Li²⁺ in a slit ball with a harmonic potential: hypervirial bounds

In atomic units, H = −½∇² − 3/r + 0.125r² acts in the 3D continuum region r < 1.5, 0 < φ < 2π, with ψ = 0 at r = 1.5 and ψ = 0 on the flat part of the boundary. The wave function is regular at r = 0. Use moments of the density to locate E, the lowest level with the angular factor (sin θ)^(1/2) sin(φ/2), and its force on the wall at r = R = 1.5, meaning −∂E/∂R at fixed potential. Levels are counted within that sector.

Bounds, including intermediate ones, are rounded outwards (lower ones down, upper ones up). Gaps come from the printed numbers.

With r = 1.5x and e = 4.5E, u = r × (radial function) obeys −u″ + Qu = eu, where Q = (3/4)/x² − 9/x + (81/64)x². Let ∫u² dx = 1 and w = u′(1)². For g(0) = 0, the commutator with g∂ + ∂g gives ⟨Dg⟩ = g(1)w, where Dg = ½g‴ + 2(e − Q)g′ − Q′g. So
  g = x: w = 2e + 9⟨1/x⟩ − (81/16)⟨x²⟩
  g = x²: w = 4e⟨x⟩ − (3/2)⟨1/x⟩ + 27 − (243/32)⟨x³⟩
  g = x³: w = 6e⟨x²⟩ + 45⟨x⟩ − (81/8)⟨x⁴⟩
  g = x⁴: w = 8e⟨x³⟩ + (15/2)⟨x⟩ + 63⟨x²⟩ − (405/32)⟨x⁵⟩
  g = x⁵: w = 10e⟨x⁴⟩ + 24⟨x²⟩ + 81⟨x³⟩ − (243/16)⟨x⁶⟩
  g = x⁶: w = 12e⟨x⁵⟩ + (105/2)⟨x³⟩ + 99⟨x⁴⟩ − (567/32)⟨x⁷⟩
  g = x⁷: w = 14e⟨x⁶⟩ + 96⟨x⁴⟩ + 117⟨x⁵⟩ − (81/4)⟨x⁸⟩
  g = x⁸: w = 16e⟨x⁷⟩ + (315/2)⟨x⁵⟩ + 135⟨x⁶⟩ − (729/32)⟨x⁹⟩
If Dg > 0 inside and g(1) ≤ 0, the two sides have opposite signs, so no level has that e. Dg is linear in e, so checking two energies excludes all between. The windows below are placed knowing the levels, from local-energy bounds.

The term 0.125r² is at least 0. Removing the wall at r = 1.5 lowers every level, to the Coulomb level n = 1/2 + 1 = 3/2, so E ≥ −3²/(2·1.5²) = −2.000. The search therefore starts at e = −9.

g = x + 5x² − 51x³ + 128x⁴ − 149x⁵ + 85x⁶ − 19x⁷ has g(1) = 0 and
  x·Dg = e(2x + 20x² − 306x³ + 1024x⁴ − 1490x⁵ + 1020x⁶ − 266x⁷) + 3/2 + 135x − 1335x² + (71727/16)x³ − (244623/32)x⁴ + (56859/8)x⁵ − 3843x⁶ + (36207/16)x⁷ − (48195/32)x⁸ + (1539/4)x⁹.
At e = −9 that is 3/2 + 117x − 1515x² + (115791/16)x³ − (539535/32)x⁴ + (164139/8)x⁵ − 13023x⁶ + (74511/16)x⁷ − (48195/32)x⁸ + (1539/4)x⁹, which stays above 0.32 on 0 < x < 1, coming closest near x = 0.28.
At e = −8.5 that is 3/2 + 118x − 1505x² + (113343/16)x³ − (523151/32)x⁴ + (158179/8)x⁵ − 12513x⁶ + (72383/16)x⁷ − (48195/32)x⁸ + (1539/4)x⁹, which stays above 0.11 on 0 < x < 1, coming closest near x = 0.29.
This excludes −9 ≤ e ≤ −8.5.

g = x + 5x² − 89x³ + 302x⁴ − 486x⁵ + 429x⁶ − 202x⁷ + 40x⁸ has g(1) = 0 and
  x·Dg = e(2x + 20x² − 534x³ + 2416x⁴ − 4860x⁵ + 5148x⁶ − 2828x⁷ + 640x⁸) + 3/2 + 135x − 1740x² + (117711/16)x³ − (540207/32)x⁴ + (191841/8)x⁵ − (338499/16)x⁶ + (102249/8)x⁷ − (243243/32)x⁸ + (8181/2)x⁹ − (3645/4)x¹⁰.
At e = −8.5 that is 3/2 + 118x − 1910x² + (190335/16)x³ − (1197359/32)x⁴ + (522321/8)x⁵ − (1038627/16)x⁶ + (294553/8)x⁷ − (417323/32)x⁸ + (8181/2)x⁹ − (3645/4)x¹⁰, which stays above 0.1 on 0 < x < 1, coming closest near x = 0.82.
At e = −7 that is 3/2 + 121x − 1880x² + (177519/16)x³ − (1081391/32)x⁴ + (464001/8)x⁵ − (915075/16)x⁶ + (260617/8)x⁷ − (386603/32)x⁸ + (8181/2)x⁹ − (3645/4)x¹⁰, which stays above 0.059 on 0 < x < 1, coming closest near x = 0.48.
This excludes −8.5 ≤ e ≤ −7.

g = 3x − 69x² + 380x³ − 855x⁴ + 929x⁵ − 488x⁶ + 100x⁷ has g(1) = 0 and
  x·Dg = e(6x − 276x² + 2280x³ − 6840x⁴ + 9290x⁵ − 5856x⁶ + 1400x⁷) + 261/2 − 1863x + (21375/2)x² − (505347/16)x³ + (1604895/32)x⁴ − (85119/2)x⁵ + (720675/32)x⁶ − (225747/16)x⁷ + (34587/4)x⁸ − 2025x⁹.
At e = 3 that is 261/2 − 1845x + (19719/2)x² − (395907/16)x³ + (948255/32)x⁴ − (29379/2)x⁵ + (158499/32)x⁶ − (158547/16)x⁷ + (34587/4)x⁸ − 2025x⁹, which stays above 0.52 on 0 < x < 1, coming closest near x = 0.22.
At e = 6 that is 261/2 − 1827x + (18063/2)x² − (286467/16)x³ + (291615/32)x⁴ + (26361/2)x⁵ − (403677/32)x⁶ − (91347/16)x⁷ + (34587/4)x⁸ − 2025x⁹, which stays above 0.11 on 0 < x < 1, coming closest near x = 0.64.
This excludes 3 ≤ e ≤ 6.

Local-energy bounds show that the lowest level is the only one between e = −7 and 3, with the next Δ ≈ 30.8 higher. For each degree of g, linear programs extend chains of excluded windows inwards from those two values until the steps become small, each aimed part of the way to the known level and checked exactly. On what is left, any g with g(1) = 1 puts w between the extremes of Dg.
degree | new windows | e ≥ | e ≤ | gap/Δ | w ≥ | w ≤ | seconds
4 | 0 | −7 | 3 | 0.32 | 7 | 28 | 0.06
6 | 3 | −7.0 | −1.1 | 0.19 | 9.5 | 19.3 | 0.1
8 | 11 | −6.6 | −5.3 | 0.042 | 10.2 | 12.0 | 0.3
10 | 18 | −6.08 | −5.73 | 0.011 | 10.92 | 11.44 | 0.5
12 | 16 | −5.99 | −5.78 | 0.0068 | 11.05 | 11.36 | 0.6
14 | 9 | −5.908 | −5.817 | 0.0030 | 11.17 | 11.32 | 0.5
16 | 7 | −5.868 | −5.830 | 0.0012 | 11.237 | 11.293 | 0.6
The best of these give −1.3040 ≤ E ≤ −1.2955, and the force w/(2R³) = w/6.75 lies between 1.6647 and 1.6731.

The eigenfunction has e ≈ −5.84, ⟨1/x⟩ ≈ 2.685, ⟨x⟩ ≈ 0.4558 and ⟨x²⟩ ≈ 0.2386 (uncertified), so the first relation reads w ≈ −11.68 + 24.17 − 1.21 ≈ 11.3.